Bottom of the lowest band, from local energies, in a body-centred tetragonal lattice with space group I4₁cd

A particle in the infinite continuum has H = −∇² + V, where

V = −10 C₁ + 10 C₂
C₁ = sin 2x sin y cos z − sin x sin 2y sin z
C₂ = cos x cos y cos 2z

The coordinates are the phases bᵢ·r of the conventional cell's reciprocal basis, so ∇² = ∂x² + ∂y² + 1.5∂z², with energies in units of ħ²b₁²/2m. Reciprocal vectors G = (h, j, l) have integer entries with h + j + l even, and |G|² = h² + j² + 1.5l². Bound the least energy E₀, which is measured from V's mean.

Bounds are rounded outwards (lower ones down, upper ones up). Percentages come from the printed numbers.

Term by term V ≥ −(10×2 + 10×1) = −30, and subdividing the cell proves V ≥ v = −13.3. To improve on E₀ ≥ −13.3, write H = (∇ + ∇S)†·(∇ + ∇S) + ε, with S real and periodic. Here ε = V + ∇²S − |∇S|² is the local energy of exp(−S). The first term is nonnegative and annihilates exp(−S), so min ε ≤ E₀ ≤ max ε (Barta).

Build S from C₁ and C₂. Each symmetrized wave C below has −∇²C = tC, so its coefficient in ∇Cᵢ·∇Cⱼ is that in CᵢCⱼ times (tᵢ + tⱼ − t)/2.

wave | t | size at most
C₁ | 6.5 | 2
C₂ | 8 | 1
C₃ = cos 2x + cos 2y | 4 | 2
C₄ = sin 2x sin y sin z + sin x sin 2y cos z | 6.5 | 2
C₅ = cos 2x cos 2y | 8 | 1
C₆ = cos x cos y sin 2z | 8 | 1
C₇ = cos 2x cos 2z − cos 2y cos 2z | 10 | 2
C₈ = sin 3x sin 2y cos z + sin 2x sin 3y sin z | 14.5 | 2
C₉ = cos 4x + cos 4y | 16 | 2
C₁₀ = cos 3x cos y sin 2z + cos x cos 3y sin 2z | 16 | 2
C₁₁ = sin 2x sin y sin 3z − sin x sin 2y cos 3z | 18.5 | 2
C₁₂ = cos 4x cos 2y + cos 2x cos 4y | 20 | 2
C₁₃ = cos 4x cos 2z − cos 4y cos 2z | 22 | 2
C₁₄ = cos 3x cos 3y sin 2z | 24 | 1
C₁₅ = cos 4z | 24 | 1
C₁₆ = cos 4x cos 2y cos 2z − cos 2x cos 4y cos 2z | 26 | 2
C₁₇ = sin 3x sin 2y cos 3z − sin 2x sin 3y sin 3z | 26.5 | 2
C₁₈ = cos 2x cos 4z + cos 2y cos 4z | 28 | 2
C₁₉ = cos 2x cos 2y cos 4z | 32 | 1

C₁² = 1/4 − (1/8) C₃ − (1/4) C₆ + (1/8) C₇ − (1/8) C₉ + (1/4) C₁₀ + (1/8) C₁₂ − (1/8) C₁₃ − (1/4) C₁₄ + (1/8) C₁₆, so |∇C₁|² = 13/8 − (9/16) C₃ − (5/8) C₆ + (3/16) C₇ + (3/16) C₉ − (3/8) C₁₀ − (7/16) C₁₂ + (9/16) C₁₃ + (11/8) C₁₄ − (13/16) C₁₆
C₁C₂ = (1/8) C₄ + (1/8) C₈ − (1/8) C₁₁ + (1/8) C₁₇, so ∇C₁·∇C₂ = (1/2) C₄ + (1/4) C₁₁ − (3/4) C₁₇
C₂² = 1/8 + (1/8) C₃ + (1/8) C₅ + (1/8) C₁₅ + (1/8) C₁₈ + (1/8) C₁₉, so |∇C₂|² = 1 + (3/4) C₃ + (1/2) C₅ − (1/2) C₁₅ − (3/4) C₁₈ − C₁₉

For S = s₁C₁ + s₂C₂, ε has mean −1.625 s₁² − s₂², and its terms include C₁ times −10 − 6.5 s₁ and C₂ times 10 − 8 s₂.

The coefficients −20/13 and 1.25 would make ∇²S cancel V. Tuned for a term-by-term estimate, S = −0.58 C₁ + 0.5 C₂ gives
ε = −0.79665 − 6.23 C₁ + 6 C₂ + 0.001725 C₃ + 0.29 C₄ − 0.125 C₅ + 0.21025 C₆ − 0.063075 C₇ − 0.063075 C₉ + 0.12615 C₁₀ + 0.145 C₁₁ + 0.147175 C₁₂ − 0.189225 C₁₃ − 0.46255 C₁₄ + 0.125 C₁₅ + 0.273325 C₁₆ − 0.435 C₁₇ + 0.1875 C₁₈ + 0.25 C₁₉.
The waves add up to at most 23.476 in size, so E₀ ≥ −24.28, which is no better than v.

Tuned for the true minimum, S = −0.84 C₁ + 0.78 C₂ gives
ε = −1.755 − 4.54 C₁ + 3.76 C₂ − 0.0594 C₃ + 0.6552 C₄ − 0.3042 C₅ + 0.441 C₆ − 0.1323 C₇ − 0.1323 C₉ + 0.2646 C₁₀ + 0.3276 C₁₁ + 0.3087 C₁₂ − 0.3969 C₁₃ − 0.9702 C₁₄ + 0.3042 C₁₅ + 0.5733 C₁₆ − 0.9828 C₁₇ + 0.4563 C₁₈ + 0.6084 C₁₉.
Subdivision proves −6.22 ≤ ε ≤ 5.8 everywhere.

Since min ε is concave in S, it can be maximized numerically, and then proved by subdivision. The listed waves join S in order of their terms' sizes in the last ε above. The shortfall is measured from the upper end of −4.249 ≤ E₀ ≤ −4.248, which Ritz's method and a Schur complement give in 510 fully symmetric functions (the ground state is positive, so it has that symmetry).

waves in S | rounded coefficients of C₁, C₂ | E₀ ≥ | relative shortfall | time
C₁ and C₂ | −0.85, 0.79 | −6.22 | 46% | 0.8 s
+ C₄, C₁₇ | −0.93, 0.81 | −6.08 | 43% | 2.1 s
+ C₁₄, C₁₆, C₁₈ | −0.98, 0.83 | −5.65 | 33% | 0.5 s
+ C₁₀, C₁₁, C₁₂, C₁₃, C₁₉ | −1.1, 0.84 | −5.19 | 22% | 0.7 s
+ C₃, C₅, C₆, C₇, C₈, C₉, C₁₅ | −1.1, 0.93 | −4.86 | 14% | 0.8 s
+ 19 more from the previous row's ε | −1.1, 0.98 | −4.66 | 9.7% | 1.4 s

Add one wave to C₁ and C₂ and optimize again, for six of the 17 others. C₄ with a rounded coefficient of 0.025 gives E₀ ≥ −6.12 (removing 5.1% of the shortfall), C₁₃ with −0.021 gives −6.13 (4.6%), C₁₆ with 0.0082 gives −6.14 (4.1%), C₁₇ with −0.016 gives −6.08 (7.1%) and C₁₈ with 0.015 gives −6.08 (7.1%). C₁₄ removes little or nothing.

Second-order perturbation theory gives −10²×(1/4)/6.5 − 10²×(1/8)/8 ≈ −5.409, which is provably too low, by about 27% of |E₀|.